Replacing the long-range repulsion in a 12-dot piece of the triangular lattice by a short-range lower bound

The dots, with one orbital each, lie on a triangular grid:

       1   2
 3   4   5   6
   7   8       9
    10      11  12

The 19 nearest-neighbour bonds are 1–2, 3–4–5–6, 7–8, 11–12, 1–4, 1–5, 2–5, 2–6, 3–7, 4–7, 4–8, 5–8, 6–9, 7–10, 8–10, 9–11 and 9–12. The Hamiltonian is H = −t Σ hᵢⱼ + U Σ nᵢ↑nᵢ↓ + Σ Vᵢⱼnᵢnⱼ, where hᵢⱼ = Σσ (c†ᵢσ cⱼσ + h.c.) hops along a bond. Here t = 1 and U = 8, so energies are in units of t. The last sum has each pair of dots once. At r spacings apart, Vᵢⱼ is 3/r rounded to 0.01.

E₀ is the lowest energy of this finite extended Hubbard model with four electrons. How much of the repulsion can a short-range model keep, while staying below it as an operator?

Bounds are rounded outwards (lower ones down, upper ones up), and the uniform repulsion W is rounded down. Errors come from the printed numbers.

Up to one-body terms the repulsion is ½Σᵢⱼ Vᵢⱼnᵢnⱼ, with Vᵢᵢ = U. Some of its rows are:
dot 1: 8.00, 3.00, 1.73, 3.00, 3.00, 1.73, 1.50, 1.73, 1.13, 1.13, 1.00, 0.83
dot 2: 3.00, 8.00, 1.13, 1.73, 3.00, 3.00, 1.13, 1.50, 1.50, 1.00, 1.13, 1.00
dot 3: 1.73, 1.13, 8.00, 3.00, 1.50, 1.00, 3.00, 1.73, 0.83, 1.50, 0.87, 0.69
dot 4: 3.00, 1.73, 3.00, 8.00, 3.00, 1.50, 3.00, 3.00, 1.13, 1.73, 1.13, 0.87
dot 5: 3.00, 3.00, 1.50, 3.00, 8.00, 3.00, 1.73, 3.00, 1.73, 1.50, 1.50, 1.13
dot 6: 1.73, 3.00, 1.00, 1.50, 3.00, 8.00, 1.13, 1.73, 3.00, 1.13, 1.73, 1.50

Put xᵢ = nᵢ − ρᵢ, with ρ = (0.25, 0.41, 0.34, 0.36, 0.28, 0.27, 0.43, 0.29, 0.29, 0.32, 0.27, 0.49) rounded from the density of H's numerical ground state, so that Σxᵢ = 0; all eigenvalues below are on such neutral vectors. If V − W is positive semidefinite on them, dropping ½x·(V − W)x can only lower the energy. This is Onsager's argument, and it leaves the repulsion W and a one-body potential. The simpler model's ground state, tried in the full H, also gives an upper bound. A uniform on-site W can be as large as V's least eigenvalue, 3.904, whose charge pattern is (0.39, −0.28, 0.06, −0.26, −0.39, 0.47, 0.01, 0.39, −0.35, −0.19, 0.05, 0.11). With W = 3.9, the dropped term's mean in H's numerical ground state is spread over V's eigenvectors as follows.

eigenvalue v | ⟨x²⟩ along it | ½(v − 3.9)⟨x²⟩
3.904 | 0.2942 | 0.001
4.029 | 0.3216 | 0.021
4.198 | 0.3142 | 0.047
4.456 | 0.3513 | 0.098
4.848 | 0.3023 | 0.143
4.959 | 0.3340 | 0.177
5.893 | 0.2663 | 0.265
6.271 | 0.2250 | 0.267
7.315 | 0.2062 | 0.352
10.235 | 0.1013 | 0.321
12.203 | 0.0494 | 0.205

A small semidefinite program then chooses, for each of three ranges, a W that is positive semidefinite on neutral vectors and makes that mean nearly least, and V − W ⪰ 0 is checked exactly after rounding. The longest-ranged W is not shown. The table has each entry where some W isn't 0.

dot or pair | V | W on-site | W up to one bond
1 | 8.00 | 3.61 | 5.73
2 | 8.00 | 4.52 | 6.12
3 | 8.00 | 4.91 | 5.99
4 | 8.00 | 3.68 | 5.44
5 | 8.00 | 4.17 | 5.50
6 | 8.00 | 3.28 | 5.52
7 | 8.00 | 4.08 | 6.04
8 | 8.00 | 3.78 | 5.67
9 | 8.00 | 4.02 | 6.05
10 | 8.00 | 4.60 | 6.13
11 | 8.00 | 4.80 | 6.07
12 | 8.00 | 4.88 | 6.77
1–2 | 3.00 | 0 | 1.26
1–4 | 3.00 | 0 | 0.84
1–5 | 3.00 | 0 | 1.09
2–5 | 3.00 | 0 | 1.05
2–6 | 3.00 | 0 | 1.04
3–4 | 3.00 | 0 | 0.88
3–7 | 3.00 | 0 | 1.19
4–5 | 3.00 | 0 | 0.90
4–7 | 3.00 | 0 | 0.95
4–8 | 3.00 | 0 | 0.91
5–6 | 3.00 | 0 | 0.86
5–8 | 3.00 | 0 | 0.86
6–9 | 3.00 | 0 | 0.95
7–8 | 3.00 | 0 | 1.08
7–10 | 3.00 | 0 | 1.29
8–10 | 3.00 | 0 | 1.11
9–11 | 3.00 | 0 | 1.38
9–12 | 3.00 | 0 | 1.58
11–12 | 3.00 | 0 | 1.65

Each interacting model's energy is certified by Cholesky factorization in every spin sector, in about 2.0 s. The best determinant found, which breaks spin symmetry with |n↑ − n↓| up to 0.49, gives −0.803, which is 0.533 above the last row's upper bound. Errors are measured from that bound, as shares of this correlation energy.

W | largest eigenvalue of V − W | dropped term's mean in H's state | Σ⟨nᵢ↑nᵢ↓⟩ in the simpler model | E₀ ≥ | E₀ ≤ | lower bound's error
none (Hartree) | 12.20 | 7.289 | 0.41 | −9.781 | 0.724 | 1584%
uniform on-site | 8.30 | 1.897 | 0.15 | −3.543 | −0.783 | 414%
on-site | 7.94 | 1.473 | 0.13 | −3.090 | −0.889 | 329%
up to one bond | 3.28 | 0.432 | 0.09 | −1.788 | −1.314 | 85%
up to two bonds | 1.94 | 0.189 | 0.08 | −1.533 | −1.329 | 37%
all of V | 0.00 | 0.000 | 0.08 | −1.337 | −1.336 | –

Cutting V off in the fluctuations x, while keeping the one-body potential, isn't safe. Taking U alone or U and the bonds' Vᵢⱼ as W leaves least eigenvalues of −4.10 and −4.39 in V − W, and gives energies of about 2.209 and −1.123, both above E₀.